Γ₈⊗t₂ Jahn–Teller model: bounds on ⟨N⟩

An electronic quartet is coupled to three degenerate vibrations aᵢ through Hermitian 4×4 matrices with ΓᵢΓₖ + ΓₖΓᵢ = 2δᵢₖ. Their number of quanta, N = Σaᵢ†aᵢ, has no cut-off, and in units of one quantum
H = N + 0.6ΣᵢΓᵢ(aᵢ + aᵢ†).
Enclose ⟨N⟩ in the lowest of the states that H connects to a state with no quanta.

Bounds are rounded outwards (lower ones down, upper ones up), and pivots are rounded down. Widths come from the printed numbers.

With A = ΣΓᵢaᵢ, anticommutation gives AA† + A†A = 2N + 3. So repeated A† generates a chain from N = 0, along which A†A takes the values 0, 3, 2, 5, 4, …. In this chain d(n) = ⟨n|H|n⟩ and β(n) = ⟨n−1|H|n⟩², counting sites from 0.
d(2j) = 2j, β(2j) = 0.36(2j).
d(2j+1) = 2j + 1, β(2j+1) = 0.36(2j+3).
Thus d = 0, 1, 2, 3, 4, 5, 6, 7, … and β = 0, 1.08, 0.72, 1.8, 1.44, 2.52, 2.16, 3.24, ….

The lowest state is a trial state for H + εN, whose lowest level therefore obeys E(ε) ≤ E(0) + ε⟨N⟩. So E(0) is needed from above, and E(±ε) from below. The state ψ = (100, −73, 28, −11, 3, −1) has Σψ² = 16244 and Σdψ² = 5329 + 1568 + 363 + 36 + 5 = 7301, and the links subtract 2(7300√1.08 + 2044√0.72 + 308√1.8 + 33√1.44 + 3√2.52) ≥ 19556.7, so ⟨H⟩ ≤ (7301 − 19556.7)/16244 ≤ −0.7544. Its own value of N, (5329 + 1568 + 363 + 36 + 5)/16244 ≈ 0.449, is no bound.

For ε = 0.05, d(2j) = 2.1j and d(2j+1) = 2.1j + 1.05. For any weight q > 0, a link can lower the energy by at most qψ(n)² + (β/q)ψ(n−1)², by a completed square. So H ≥ diag R, with R(n) = d(n) − q(n) − β(n+1)/q(n+1) and q(0) = 0. The weights q(2j) = 0.625(2j) and q(2j+1) = 0.625(2j+3) give
R(2j) = 2.1j − 0.625(2j) − 0.576 = 0.85j − 0.576,
R(2j+1) = 2.1j + 1.05 − 0.625(2j+3) − 0.576 = 0.85j − 1.401.
Beyond site 5, R(n) ≥ R(7) = 1.149 ≥ x = −0.733, so there the pivots of H − x, eliminated inwards by p(n) = d(n) − x − β(n+1)/p(n+1), are at least q(n). From q(6) = 3.75, rounding down:
p(5): 5.983 − 2.16/3.75 → 5.407
p(4): 4.933 − 2.52/5.407 → 4.4669
p(3): 3.883 − 1.44/4.4669 → 3.5606
p(2): 2.833 − 1.8/3.5606 → 2.3274
p(1): 1.783 − 0.72/2.3274 → 1.4736
p(0): 0.733 − 1.08/1.4736 → 0.0001
All are positive, so E(0.05) ≥ −0.733.

For ε = −0.05, d(2j) = 1.9j and d(2j+1) = 1.9j + 0.95. The same q gives R(2j) = 0.65j − 0.576 and R(2j+1) = 0.65j − 1.501. Beyond site 5, R(n) ≥ R(7) = 0.449 ≥ x = −0.7776, and from q(6) = 3.75:
p(5): 5.5276 − 2.16/3.75 → 4.9516
p(4): 4.5776 − 2.52/4.9516 → 4.0686
p(3): 3.6276 − 1.44/4.0686 → 3.2736
p(2): 2.6776 − 1.8/3.2736 → 2.1277
p(1): 1.7276 − 0.72/2.1277 → 1.3892
p(0): 0.7776 − 1.08/1.3892 → 0.0001
So E(−0.05) ≥ −0.7776.

Hence ⟨N⟩ ≥ (−0.733 + 0.7544)/0.05 = 0.428 and ⟨N⟩ ≤ (−0.7544 + 0.7776)/0.05 = 0.464. With more digits in the energies, and ⟨N⟩ ≈ 0.445 as the scale:
last site kept | ε | lower | upper | width/⟨N⟩
2 | ±0.1 | 0.18 | 2.67 | 5.6
2 | ±0.01 | −1.85 | 2.71 | 10
2 | ±0.001 | −22.3 | 23.2 | 102
5 | ±0.1 | 0.420 | 0.475 | 0.12
5 | ±0.01 | 0.439 | 0.451 | 0.027
5 | ±0.001 | 0.417 | 0.474 | 0.13
9 | ±0.1 | 0.420 | 0.475 | 0.12
9 | ±0.01 | 0.4424 | 0.4479 | 0.012
9 | ±0.001 | 0.44485 | 0.44539 | 0.0012

The curvature −E″(0) ≈ 0.53 adds about 0.53|ε| to the width at small ε, while errors in the energies are divided by |ε|. From the row with last site 9 and ε = ±0.001, 0.44485 ≤ ⟨N⟩ ≤ 0.44539.